Ising model on the spinel cation lattice, with J₁, J₂, J₃, J₄, J₅ and J₅′

The infinite spinel cation lattice has sites (1,1,−3), (3,−1,−1) of type A and (0,0,0), (2,2,0), (2,0,2), (0,2,2) of type B, repeated with periods (4,4,0), (4,0,4) and (0,4,4), with metric R² = x² + y² + z². Each site has a spin σ = ±1, and H = Σ J σᵢσⱼ, counting each pair once, with couplings labelled by symmetry class.

class | R² | example | pairs per site
1 | 8 | (0,0,0) to (2,2,0), B–B | 2
2 | 11 | (−3,1,1) to (0,0,0), A–B | 4
3 | 12 | (−1,3,−1) to (−3,1,1), A–A | 2/3
4 | 24 | (0,0,0) to (4,−2,2), B–B | 4
5 | 27 | (5,1,1) to (0,0,0), A–B | 4
5′ | 27 | (3,3,3) to (0,0,0), A–B, Δz = ±3 | 4/3

Bound the ground-state energy per site, E₀, for (J₁, J₂, J₃, J₄, J₅, J₅′) = (3, 1, 1, 1, −1, 1) and (3, −1, −1, −1, −1, 1).

With spatial averages C = ⟨σᵢσⱼ⟩, the energy per site is E = 2J₁C₁ + 4J₂C₂ + (2/3)J₃C₃ + 4J₄C₄ + 4J₅C₅ + (4/3)J₅′C₅′. An inequality that holds in every state of a small cluster can be averaged over all the cluster's symmetry images. That makes it a linear constraint on these moments in any configuration, periodic or not. Below, a, b, c, … are the values on a cluster's sites, in order, and brackets give the classes of their pairs. Each step adds a constraint that the last optimum violates, and minimizes E again. The steps were picked from a wider search, with the final certificate known.

For (3, 1, 1, 1, −1, 1), E = 6C₁ + 4C₂ + (2/3)C₃ + 4C₄ − 4C₅ + (4/3)C₅′. Term by term, E ≥ −20 at the moments (C₁, C₂, C₃, C₄, C₅, C₅′) = (−1, −1, −1, −1, 1, −1).
On the triangle a (0,0,0), b (5,1,1), c (0,2,2) [ac in class 1; ab, bc in 5], ⟨(a−b+c)²⟩ = 3 + 2C₁ − 4C₅ ≥ 1, as the sum is odd, so L₁ = 1 + C₁ − 2C₅ ≥ 0. It was −2 at the last optimum; now linear programming gives E ≥ −16 at (−1, −1, −1, −1, 0, −1).
On the triangle a (0,0,0), b (−3,1,1), c (0,2,2) [ac in 1; ab, bc in 2], (a+b+c)² ≥ 1 gives L₂ = 1 + C₁ + 2C₂ ≥ 0. It was −2; now E ≥ −12 at (−1, 0, −1, −1, 0, −1).
On (−4,2,−2), (0,0,0), (−2,4,2) [all pairs in class 4], (a+b+c)² ≥ 1 gives L₃ = 1 + 3C₄ ≥ 0. It was −2; now E ≥ −28/3 at (−1, 0, −1, −1/3, 0, −1).
On (0,0,0), (2,2,0), (−1,−1,3) [ab in 1; ac in 2; bc in 5′], (a+b+c)² ≥ 1 gives L₄ = 1 + C₁ + C₂ + C₅′ ≥ 0. It was −1; now E ≥ −8 at (−1, 0, −1, −1/3, 0, 0).
On (0,0,0), (2,2,0), (2,0,2) [all pairs in class 1], (a+b+c)² ≥ 1 gives L₅ = 1 + 3C₁ ≥ 0. It was −2; now E ≥ −64/9 at (−1/3, −1/3, −1, −1/3, 1/3, −1/3).
On (−1,3,−1), (0,0,0), (−3,1,1) [ab, bc in 2; ac in 3], (a+b+c)² ≥ 1 gives L₆ = 1 + 2C₂ + C₃ ≥ 0. It was −2/3; now E ≥ −20/3 at (−1/3, −1/3, −1/3, −1/3, 1/3, −1/3).
On a (3,−1,−1), b (0,0,0), c (2,2,0), d (2,0,2), e (0,2,2) [bc, bd, be, cd, ce, de in 1; ab, ac, ad in 2; ae in 5′], ⟨(a+b+c+d+e)²⟩ = 5 + 12C₁ + 6C₂ + 2C₅′ ≥ 1, so L₇ = 2 + 6C₁ + 3C₂ + C₅′ ≥ 0. It was −4/3; now E ≥ −6 at (0, −1/2, 0, −1/3, 1/2, −1/2).
On a (−4,2,−2), b (−1,3,−1), c (0,0,0), d (−3,1,1), e (−2,4,2) [ab, ad, bc, be, cd, de in 2; bd in 3; ac, ae, ce in 4], ⟨(a+b+c+d+e)²⟩ = 5 + 12C₂ + 2C₃ + 6C₄ ≥ 1, so L₈ = 2 + 6C₂ + C₃ + 3C₄ ≥ 0. It was −2; now E ≥ −88/15 at (−1/5, 0, −1, −1/3, 2/5, −4/5).
On a (0,−2,−2), b (0,0,0), c (2,2,0), d (−3,1,1), e (−1,−1,3) [ab, bc in 1; bd, be in 2; de in 3; ac in 4; ae, cd in 5; ad, ce in 5′], ⟨(a+b+c+d+e)²⟩ = 5 + 4C₁ + 4C₂ + 2C₃ + 2C₄ + 4C₅ + 4C₅′ ≥ 1, so L₉ = 2 + 2C₁ + 2C₂ + C₃ + C₄ + 2C₅ + 2C₅′ ≥ 0. It was −8/15; now E ≥ −17/3 at (−1/6, −1/12, −1/2, −1/3, 5/12, −3/4).
The certificate is E + 17/3 = (19/8)L₁ + (11/12)L₃ + (1/8)L₄ + (11/24)L₇ + (7/24)L₈ + (3/8)L₉, in which no term is negative. From above, a search of periodic cells suggests σ = −1 only at (3,3,−5), (−2,2,−4), (0,4,−4), (1,1,−3), (0,0,0), (1,5,1), (2,0,2), (0,2,2), (0,−2,6), (−2,0,6), (−1,3,7), (0,0,8), with periods (4,4,0), (4,−4,0), (0,0,16) (24-site cell). Per cell 28 of 48, 52 of 96, 12 of 16, 64 of 96, 28 of 96 and 28 of 32 pairs are antiparallel, which matches the optimum, so E₀ = −17/3.
Relative to the ordering energy (a uniformly random configuration’s energy minus this one’s), 17/3, the gap went 253%, 182%, 112%, 65%, 41%, 25%, 18%, 5.9%, 3.5%, 0, and dropping one constraint reopens it to 46% (L₁), 32% (L₃), 0.53% (L₄), 7.2% (L₇), 5.9% (L₈) or 3.5% (L₉). For general couplings the multipliers are (J₁ − 5J₂ + 5J₃ − 15J₅ + J₅′)/8 on L₁, (J₁ − 5J₂ − 3J₃ + 16J₄ + J₅ + J₅′)/12 on L₃, (9J₂ + 11J₅′ − 5J₁ − 9J₃ − 5J₅)/8 on L₄, (9J₁ + 3J₂ − 3J₃ + 9J₅ − 7J₅′)/24 on L₇, (15J₂ + J₃ − 3J₁ − 3J₅ − 3J₅′)/24 on L₈ and (J₁ − 5J₂ + 5J₃ + J₅ + J₅′)/8 on L₉. Varying J₅′ alone, the proof holds for 10/11 ≤ J₅′ ≤ 18/7.

For (3, −1, −1, −1, −1, 1), E = 6C₁ − 4C₂ − (2/3)C₃ − 4C₄ − 4C₅ + (4/3)C₅′. With L₁ to L₉, E ≥ −40/3 at (−1/3, 1, 1, 1, 1/3, −1).
On the sites of L₂, (a−b+c)² ≥ 1 gives L₁₀ = 1 + C₁ − 2C₂ ≥ 0. It was −4/3; now E ≥ −32/3 at (−1/3, 1/3, 1, 1, 1/3, −1).
On (0,0,0), (2,2,0), (4,−2,2) [ab in 1; ac, bc in 4], (a+b−c)² ≥ 1 gives L₁₁ = 1 + C₁ − 2C₄ ≥ 0. It was −4/3; now E ≥ −8 at (−1/3, 1/3, 1, 1/3, 1/3, −1).
On (0,0,0), (5,1,1), (3,3,3) [bc in 3; ab in 5; ac in 5′], (a−b+c)² ≥ 1 gives L₁₂ = 1 − C₃ − C₅ + C₅′ ≥ 0. It was −4/3; now E ≥ −64/9 at (−1/3, 1/3, −1/3, 1/3, 1/3, −1).
On (2,4,−2), (0,0,0), (5,1,1) [ab in 4; bc in 5; ac in 5′], (a−b+c)² ≥ 1 gives L₁₃ = 1 − C₄ − C₅ + C₅′ ≥ 0. It was −2/3; now E ≥ −20/3 at (−1/3, 1/3, 1/3, 1/3, 1/3, −1/3).
On a (0,−2,−2), b (0,0,0), c (2,2,0), d (−3,1,1), e (2,0,2) [ab, bc, be, ce in 1; bd in 2; ac, ae in 4; cd, de in 5; ad in 5′], ⟨(b+c+e−a−d)²⟩ = 5 + 4C₁ − 2C₂ − 4C₄ − 4C₅ + 2C₅′ ≥ 1, so L₁₄ = 2 + 2C₁ − C₂ − 2C₄ − 2C₅ + C₅′ ≥ 0. It was −2/3; now E ≥ −56/9 at (−1/3, 1/3, 1, 1/3, 1/3, 1/3).
On a (0,0,0), b (2,2,0), c (−3,1,1), d (2,0,2), e (0,2,2) [ab, ad, ae, bd, be, de in 1; ac, ce in 2; bc, cd in 5], ⟨(a+b−c+d+e)²⟩ = 5 + 12C₁ − 4C₂ − 4C₅ ≥ 1, so L₁₅ = 1 + 3C₁ − C₂ − C₅ ≥ 0. It was −2/3; now E ≥ −6 at (0, 1/2, 1, 1/2, 1/2, 1/2).
The certificate is E + 6 = (5/6)L₁ + (3/2)L₁₀ + (4/3)L₁₁ + (2/3)L₁₂ + (2/3)L₁₄ + (1/3)L₁₅. Take σ = +1 only at (2,4,−2), (0,0,0), (4,−2,2), (−2,2,4), with periods (8,0,0), (0,8,0), (0,0,8) (24-site cell). Per cell 24 of 48, 24 of 96, 0 of 16, 24 of 96, 24 of 96 and 8 of 32 pairs are antiparallel, which matches the optimum, so E₀ = −6.
Relative to the ordering energy, 6, the gap went 122%, 78%, 33%, 19%, 11%, 3.7%, 0, and dropping one constraint reopens it to 3.7% (L₁), 16% (L₁₀), 7.9% (L₁₁), 5.6% (L₁₄) or 3.7% (L₁₅). Dropping just L₁₂ costs nothing. As C₂ = 1/2 − (1/8)L₁ − (5/8)L₁₀ + (1/4)L₁₅, any configuration within ε of E₀ has 1/2 − (5/12)ε ≤ C₂ ≤ 1/2 + (3/4)ε.

The searches whose results were kept took 1 s.